A one-dimensional cluster A₃B₂ with contact forces

The real line holds three bosons A of mass 1 and two bosons B of mass 9. H = Σpᵢ²/2mᵢ + Σgᵢⱼδ(xᵢ − xⱼ) over ten pairs (ħ = 1), where g(AA) = −1, g(AB) = −2 and g(BB) = 1. Is A₃B₂ stable, and where is the bottom E of its spectrum?

Decimal bounds, including those on the margin of stability, are rounded outwards (lower ones down, upper ones up). Percentages come from the printed bounds.

A pair of reduced mass μ has the cusp exp(−κ|x|), with κ = −μg: κ(AA) = 1 × 1/2 = 1/2, κ(AB) = 2 × 9/10 = 9/5 and κ(BB) = −1 × 9/2 = −9/2. So A₂ is bound at −½ × 1/2 × 1 = −1/4 and AB is bound at −½ × 9/5 × 2 = −9/5.

Hall–Post: the internal kinetic energy is the sum of the pairs' relative ones with weights (mᵢ + mⱼ)/21, and each weight divides that pair's energy. Dropping the BB repulsion leaves E ≥ −3 × (1/4)/(2/21) − 6 × (9/5)/(10/21) = −6111/200 = −30.5550.

Barta: E is at least the least Hψ/ψ of any positive ψ. The product ψ of the ten cusps cancels every δ, and decays in each gap at the rate a = Σκ of the pairs spanning it. With vᵢ = −∂ᵢ ln ψ/mᵢ, the six orderings up to reflection have
ordering | a | v | Hψ/ψ = −Σ½mv² | probability, rounded to sum to 1
AAABB | 23/5, 41/5, 54/5, 9/10 | −23/5, −18/5, −13/5, 11/10, 1/10 | −529/50 − 162/25 − 169/50 − 1089/200 − 9/200 = −2593/100 | 0.0103
AABAB | 23/5, 41/5, 19/10, 9/10 | −23/5, −18/5, 7/10, 1, 1/10 | −529/50 − 162/25 − 441/200 − 1/2 − 9/200 = −1981/100 | 0.0584
AABBA | 23/5, 41/5, 19/10, 23/5 | −23/5, −18/5, 7/10, −3/10, 23/5 | −529/50 − 162/25 − 441/200 − 81/200 − 529/50 = −121/4 | 0.0114
ABAAB | 23/5, 19/10, 19/10, 9/10 | −23/5, 3/10, 0, 1, 1/10 | −529/50 − 81/200 − 1/2 − 9/200 = −1153/100 | 0.2518
ABABA | 23/5, 19/10, 19/10, 23/5 | −23/5, 3/10, 0, −3/10, 23/5 | −529/50 − 81/200 − 81/200 − 529/50 = −2197/100 | 0.0246
BAAAB | 9/10, 19/10, 19/10, 9/10 | −1/10, −1, 0, 1, 1/10 | −9/200 − 1/2 − 1/2 − 9/200 = −109/100 | 0.6435
The least value, in AABBA, proves E ≥ −121/4 = −30.2500. The probabilities go as 1/Πa, halved for ABABA and BAAAB with no separate mirror image, and averaging with their unrounded values gives E ≤ −5.9134.

The v need not be a gradient. Squaring ∂ᵢ + mᵢvᵢ proves E ≥ −max Σ½mv² whenever the separation speeds of two neighbours, before and after their exchange, add up to at least −2g: 2 for AA, 4 for AB and −2 for BB. The optimum rounds to this, with v reversed and negated in mirror images.
ordering | v | Σ½mv²
AAABB | −4.09, −3.09, −2.09, 1.01, 0.01 | 19.91305
AABAB | −4.43, −3.43, −0.14, 0.76, 0.92 | 19.8807
AABBA | −3.81, −2.81, 0.67, −0.33, 3.51 | 19.87625
ABAAB | −4.38, −0.83, −0.12, 0.88, 1.23 | 19.8947
ABABA | −4.17, −0.52, 0, 0.52, 4.17 | 19.8225
BAAAB | −1.45, −1, 0, 1, 1.45 | 19.9225
In AABBA, for instance, AA has 2 × 1 = 2, AB has 3.48 + 0.52 = 4 with ABABA, BB has 2 × (−1) = −2 and BA has 3.84 + 0.16 = 4 with AABAB. Hence E ≥ −19.9225.

For an upper bound, let the rate in a gap depend freely on the two groups that it separates: a = 4.1 for A–A₂B₂, 6.2 for B–A₃B, 7.6 for A₂–AB₂, 6.8 for AB–A₂B and 10.3 for B₂–A₃.
ordering | probability, rounded to sum to 1 | v | Σ½mv² | contacts Σga
AAABB | 0.1199 | −4.1, −3.5, −2.7, 41/90, 31/45 | 21.24 | −4.1 − 7.6 − 20.6 + 6.2 = −26.1
AABAB | 0.1817 | −4.1, −3.5, 4/45, 0.6, 31/45 | 16.88 | −4.1 − 15.2 − 13.6 − 12.4 = −45.3
AABBA | 0.2747 | −4.1, −3.5, 4/45, 0.3, 4.1 | 23.38 | −4.1 − 15.2 + 6.8 − 8.2 = −20.7
ABAAB | 0.2031 | −4.1, −0.3, 0, 0.6, 31/45 | 11.13 | −8.2 − 13.6 − 6.8 − 12.4 = −41
ABABA | 0.1535 | −4.1, −0.3, 0, 0.3, 4.1 | 17.62 | −8.2 − 13.6 − 13.6 − 8.2 = −43.6
BAAAB | 0.0671 | −31/45, −0.6, 0, 0.6, 31/45 | 4.631 | −12.4 − 6.8 − 6.8 − 12.4 = −38.4
The unrounded entries give E ≤ −17.3310, and sums of 3, 8 and 24 such functions, with identical particles told apart and then symmetrized, give −17.8573, −18.0494 and −18.1132 (8.6 s).

Against E ≤ −18.1132, relative gaps are 69% for Hall–Post, 67% for Barta and 9.7% for the unrounded v, whose bound is −19.8780 (20 ms). Dropping the BB repulsion lowers that to −21.539. Uncertified, the optimum's multipliers (and the trial state) give probability 0.394 (0.293) to AABBA, 0.167 (0.193) to AABAB and 0.111 (0.177) to ABAAB, the trial state's three likeliest orderings, while ⟨δ⟩ is 1.97 (1.92) for AA, 2.84 (2.70) for AB and 0.24 (2.03) for BB.

The same bound on the fragments gives thresholds of at least −11.3476 for A + A₂B₂, at least −8.9482 for B + A₃B, at least −6.4999 for AB + A₂B, at least −5.0590 for A₂ + AB₂ and −1 for B₂ + A₃. So A₃B₂ is stable, by at least 6.7656, or about 37% of |E|.